Two-dimensional He₂³⁺ at a bond length of 0.8 in a trap: a lower bound from the local energy, built term by term

An electron moves in the xz plane around two fixed nuclei on the z axis: A, of charge 2, at z = −0.4, and B, of charge 2, at z = 0.4. Its distances are a from A, b from B and r from the origin. A harmonic trap of frequency 5 is centred on the origin. E is the ground-state energy. In atomic units, without the constant Coulomb energy between A and B,
  H = −∇²/2 + V, with V = −2/a − 2/b + 25r²/2.
A large variational calculation gives E ≈ −9.16140 (computed). The task is to prove a lower bound without a basis set.

Use the elliptic coordinates λ = 5(a + b)/4 and μ = 5(a − b)/4, and let p = λ² − μ², so that λ ≥ 1, −1 ≤ μ ≤ 1 and V = 2(−1 + λ² + μ²) − 10λ/p. The lowest state is unique and has no nodes, so it is a function of λ and μ that is even in μ. With Δ = ∇²,
  |∇λ|² = 25(λ² − 1)/(4p), |∇μ|² = 25(1 − μ²)/(4p), ∇λ·∇μ = 0, Δλ = 25λ/(4p), Δμ = −25μ/(4p).

The local energy of φ = exp(−S) is
  W = Hφ/φ = V + ΔS/2 − |∇S|²/2.
For any state ψ of this form, integration by parts gives ⟨ψ|H − W|ψ⟩ = ∫|∇ψ − ψ∇φ/φ|²/2 ≥ 0, so E ≥ inf W (Barta's inequality). Here S must be finite inside the region. It may have cusps, but no kink across a line, which would add a delta function to W. W is concave in the coefficients of S, so optimizing them is a convex problem with one constraint for each configuration, and only a few constraints are active. Adding a multiple of f to S changes W at the rate Δf/2 − ∇S·∇f. It can raise the best bound by at most its coefficient times the sum of these rates, weighted by the active constraints' Lagrange multipliers. Limits are for ε → 0⁺. Where W diverges, the constraint is that its leading coefficient is not negative, and the rates are those of that coefficient. The rates use the printed coefficients. Multipliers and optimized values are only computed. The multipliers add up to 1, apart from those where W diverges, and negligible ones are left out. “Proved” means that W ≥ the bound, with its denominators cleared, was verified rigorously for all configurations by Bernstein subdivision. Proved bounds are rounded down, and the gaps and their percentages come from the bounds and E as printed.

Start with S = αλ, for which
  W = −25α²(λ² − 1)/(8p) + 2(−1 + λ² + μ²) + 5(5α − 16)λ/(8p).
With α = 3.2, E ≥ −30 is proved, which leaves a gap of 21 to the computed E.
At the optimum, the active constraint is:
  (1) λ = 1.081, μ = 1 (on the axis, 0.032 from B): multiplier 1
Constraint (1) lies on μ = 1, where
  W = −25α²/8 + 2λ² + 5(5α − 16)λ/(8(λ² − 1)).

Each new term comes from a scan of simple ones, with constants sized from the variational wave function. Every candidate in turn is added, with all the coefficients roughly optimized, and one is picked by how much of the gap it closes, with a penalty for a long Δf. The other candidates shown are sampled afterwards, favouring those that gain, but leaving out any that beat it or nearly tie. Pairs of the candidates shown are tried too, though some may be skipped. A pair is kept only if it looks clearly better than those tried that include the term picked and have no tiny coefficient. The search also tries dropping a term that it added earlier, or changing any constant in it. These tries are reported only when they are adopted.

Round 1. About 40 candidates are tried for a term βf, including these:
  f = 1/λ, Δf = 25(1/λ − 2/λ³)/(4p).
  f = μ⁴, Δf = 25(3μ² − 4μ⁴)/p.
  f = ln(2 + μ²), Δf = (50(1 − 2μ²)/(2 + μ²) + 100(μ⁴ − μ²)/(2 + μ²)²)/(4p).
  f = λ/(3 + λ), Δf = (25λ/(3 + λ) + 25(2 − 3λ²)/(3 + λ)² + 50(λ³ − λ)/(3 + λ)³)/(4p).
  f = ln(λ² + μ²), Δf = 25/(λ² + μ²)².
  f = ln(3 + λ), Δf = (25λ/(3 + λ) − 25(λ² − 1)/(3 + λ)²)/(4p).
  f = 1/(4 + μ) + 1/(4 − μ), Δf = (25μ/(4 + μ)² + 50(1 − μ²)/(4 + μ)³ − 25μ/(4 − μ)² + 50(1 − μ²)/(4 − μ)³)/(4p).
With all the coefficients optimized again:
  f | rate at (1) | best β | bound
  1/λ | 4.9 | 0.15 | −29.1
  μ⁴ | −74 | −0.31 | −13.8
  ln(2 + μ²) | −12 | −2.0 | −10.3
  λ/(3 + λ) | −0.27 | −2.7 | −29.0
  ln(λ² + μ²) | −17 | −1.1 | −13.8
  ln(3 + λ) | −0.18 | −4.0 | −29.0
  1/(4 + μ) + 1/(4 − μ) | −1.3 | −19 | −11.0
Keep ln(2 + μ²), so that S = αλ + β ln(2 + μ²).
With β = −1.99 and α = 1.94, E ≥ −10.36 is proved, which leaves a gap of 1.2.
At the optimum, the active constraints are:
  (1) λ = 1.136, μ = 0 (in the midplane): multiplier 0.74
  (2) λ = 1.14, μ = 1 (on the axis, 0.056 from B): multiplier 0.26
Constraint (1) lies on μ = 0, where
  W = 25β/(8λ²) − 25α²(λ² − 1)/(8λ²) + 5(5α − 16)/(8λ) + 2(λ² − 1).

Round 2. About 40 candidates are tried for a term γf, including these:
  f = μ⁴/λ, Δf = 25(12μ²/λ − 2μ⁴/λ³ − 15μ⁴/λ)/(4p).
  f = ln(0.3 + λ²μ²), Δf = −125(10λ²μ² − 3)/(3 + 10λ²μ²)².
  f = ln(2 + μ) + ln(2 − μ), Δf = 25(7μ² − 4)/(2(λ² − μ²)(μ² − 4)²).
  f = ln(0.5 + λ²), Δf = (50(2λ² − 1)/(0.5 + λ²) + 100(λ² − λ⁴)/(0.5 + λ²)²)/(4p).
  f = μ²/λ, Δf = 25(2/λ − 2μ²/λ³ − 3μ²/λ)/(4p).
  f = ln(0.5 + μ²), Δf = (50(1 − 2μ²)/(0.5 + μ²) + 100(μ⁴ − μ²)/(0.5 + μ²)²)/(4p).
With all the coefficients optimized again:
  f | rates at (1), (2) | weighted sum | best γ | bound
  μ⁴/λ | 0, −32 | −8.3 | −0.046 | −9.97
  ln(0.3 + λ²μ²) | 21, −20 | 10 | 0.032 | −10.23
  ln(2 + μ) + ln(2 − μ) | −1.2, 7.0 | 0.93 | 0.49 | −9.92
  ln(0.5 + λ²) | −0.32, −1.8 | −0.70 | −0.95 | −9.74
  μ²/λ | 4.3, −14 | −0.46 | no gain (meaning under about 1% of what is left to gain)
  ln(0.5 + μ²) | 9.7, −14 | 3.5 | 0.16 | −10.12
Keep ln(0.5 + λ²), so that S = αλ + β ln(2 + μ²) + γ ln(0.5 + λ²).
With γ = −0.96, β = −1.87 and α = 3.235, E ≥ −9.75 is proved, which leaves a gap of 0.59.
At the optimum, the active constraints are:
  (1) λ = 1.046, μ = 0 (in the midplane): multiplier 0.66
  (2) λ = 1.48, μ = 1 (on the axis, 0.19 from B): multiplier 0.28
  (3) λ = 1.042, μ = 1 (on the axis, 0.017 from B): multiplier 0.06

Round 3. Try other constants in the term ln(2 + μ²), written as ln(k + μ²):
  k = 0.3: −14.56
  k = 1: −10.84
  k = 5: −9.31
  k = 10: −9.55
Keep k = 5, so that S = αλ + β ln(5 + μ²) + γ ln(0.5 + λ²).
With γ = −0.97, β = −3.852 and α = 3.212, E ≥ −9.309 is proved, which leaves a gap of 0.15.
At the optimum, the active constraints are:
  (1) λ = 1.045, μ = 0.78 (0.11 from B): multiplier 0.49
  (2) λ = 1.484, μ = 0.78 (0.28 from B): multiplier 0.46
  (3) λ = 1.046, μ = 1 (on the axis, 0.018 from B): multiplier 0.05

Round 4. About 35 candidates are tried for a term δf, including these:
  f = 1/(3 + λ + μ) + 1/(3 + λ − μ), Δf = (25(μ − λ)/(3 + λ + μ)² + 50(λ² − μ²)/(3 + λ + μ)³ − 25(λ + μ)/(3 + λ − μ)² + 50(λ² − μ²)/(3 + λ − μ)³)/(4p).
  f = ln(0.5 + μ²).
  f = ln(λ² + μ²).
  f = μ⁴.
  f = ln(3 − μ²), Δf = (50(2μ² − 1)/(3 − μ²) + 100(μ⁴ − μ²)/(3 − μ²)²)/(4p).
  f = 1/λ.
One more from the sample is left out, because its weighted sum of rates is unreliable.
With all the coefficients optimized again:
  f | rates at (1), (2), (3) | weighted sum | best δ | bound
  1/(3 + λ + μ) + 1/(3 + λ − μ) | −0.354, 0.956, −5.33 | −0.0002 | no gain
  ln(0.5 + μ²) | 0.091, 0.028, −44 | −2.1 | −0.047 | −9.228
  ln(λ² + μ²) | 6.5, −8.2, −9.3 | −1.1 | no gain
  μ⁴ | 19, 5.8, −130 | 5.5 | 0.0080 | −9.286
  ln(3 − μ²) | −3.4, −1.0, 33 | −0.48 | −0.057 | −9.292
  1/λ | −3.03, 4.72, −15.2 | −0.074 | no gain
Keep ln(0.5 + μ²), so that S = αλ + β ln(5 + μ²) + γ ln(0.5 + λ²) + δ ln(0.5 + μ²).
With δ = −0.047, γ = −0.98, β = −3.684 and α = 3.218, E ≥ −9.231 is proved, which leaves a gap of 0.070.

So far, S = 3.218λ − 3.684 ln(5 + μ²) − 0.98 ln(0.5 + λ²) − 0.047 ln(0.5 + μ²)
gives E ≥ −9.231. The gap is 0.33% of the first one. Optimized, all the terms give −9.228, and leaving out one that was added earlier would give:
  without ln(5 + μ²): −12.7
  without ln(0.5 + λ²): −9.92

The search went further. Those steps are left out, as each gained little or was not proved, but they did lead to a better bound. The best one proved is E ≥ −9.212, which leaves a gap of 0.051, and comes from
  S = 3.2166λ − 3.596 ln(5 + μ²) − 0.98 ln(0.5 + λ²) − 0.068 ln(0.5 + μ²) − 0.0013(1/(1.3 + μ) + 1/(1.3 − μ)) + 0.006 ln(0.2 + μ²).